The one-dimensional soft-Coulomb model of [He–H–He]³⁺

Two electrons on a continuous line repel by w(r) = 1/√(r² + 1), in atomic units. Fixed nuclei of charges 2, 1 and 2 at x = −2.5, 0.5 and 2.5 attract each with v(x) = −2/√((x + 2.5)² + 1) − 1/√((x − 0.5)² + 1) − 2/√((x − 2.5)² + 1). E is the lowest singlet, and E′ the lowest triplet. Nuclear repulsion is not included.

Bounds, including those on v and orbital energies, are rounded outwards (lower ones down, upper ones up). Gaps come from the printed numbers.

Cutting the line at ±8 with Neumann conditions can only lower E, and v ≥ −0.680 outside. With one or two electrons out there, their repulsion dropped and the rest bounded as below, the energy is at least −2.480 − 0.680 = −3.160 or −2 × 0.680 = −1.360. So a lower bound for |x| < 8 holds on the whole line, up to −3.160.

At the nuclei, v(−2.5) = −2 − 1/√10 − 2/√26 = −2.708, v(0.5) = −2/√10 − 1 − 2/√5 = −2.527 and v(2.5) = −2/√26 − 1/√5 − 2 = −2.839. Inside the cuts, orbitals 1 to 3 have energies of at least −2.480, −2.264, −1.915. Dropping w gives E ≥ −2 × 2.480 = −4.960.

A preliminary trial state gives E ≤ −4.49. Bazley's inequality w ≥ P[P(w + c)⁻¹P]⁻¹P − c holds for any projection P and shift c > 0. If P keeps the orbital products with energy under the cutoff −4.49 + c, all others stay at or above −4.49, and a finite matrix gives the bound. For the orbitals (1,1) alone, ⟨w⟩ ≈ 0.665 would become 1/0.7577 − 0.7 ≈ 0.620 at c = 0.7. The cutoff −3.79 keeps seven singlets and gives −4.491. The final trial state's main configurations in the first eight orbitals have these uncertified weights.
orbitals | energy | in that matrix's lowest state | in the final trial state
(1,2) | −2.480 − 2.264 = −4.744 | 0.5142 | 0.5164
(1,1) | −2 × 2.480 = −4.960 | 0.3694 | 0.3666
(2,2) | −2 × 2.264 = −4.528 | 0.0720 | 0.0724
(1,3) | −2.480 − 1.915 = −4.395 | 0.0391 | 0.0391
(2,3) | −2.264 − 1.915 = −4.179 | 0.0049 | 0.0049
(3,3) | −2 × 1.915 = −3.830 | 0.0004 | 0.0004
all others | – | under 0.0005 | 0.0002

Rayleigh–Ritz with walls at ±8 gives upper bounds, and gaps are relative to w's effect, 0.470.
c | cutoff | Neumann states | lower | upper | gap | time
0.7 | −3.79 | 7 | −4.49036 | −4.48990 | 0.098% | 50 ms
1.5 | −2.99 | 17 | −4.49024 | −4.49011 | 0.028% | 70 ms
3 | −1.49 | 46 | −4.490205 | −4.490184 | 0.0045% | 50 ms
So −4.490205 ≤ E ≤ −4.490184. Removing one electron leaves [He–H–He]⁴⁺ in [−2.47903, −2.47902], costing 2.011154 to 2.011185.

The same method encloses the other state.
state | bound without w (inside the cuts) | main orbitals and weight | lower | upper | minus E
lowest triplet | −4.744 | (1,2), 97% | −4.470013 | −4.469995 | [0.020171, 0.020210]

Moving the three nuclei gives:
spacings | nuclear repulsion | that plus E | E′ − E
2, 1 | 2w(1) + 2w(2) + 4w(3) = 3.5736 | [−1.86873, −1.86872] | [0.25520, 0.25523]
2.5, 1.5 | 2w(1.5) + 2w(2.5) + 4w(4) = 2.8223 | [−2.06342, −2.06341] | [0.08926, 0.08928]
3, 2 | 2w(2) + 2w(3) + 4w(5) = 2.3113473 | [−2.178858, −2.178836] | [0.020171, 0.020210]
3.5, 2.5 | 2w(2.5) + 2w(3.5) + 4w(6) = 1.9498 | [−2.26649, −2.26648] | [0.00308, 0.00310]
4.5, 3.5 | 2w(3.5) + 2w(4.5) + 4w(8) = 1.4794 | [−2.39485, −2.39484] | [0.00002, 0.00005]
The total falls at each step outwards.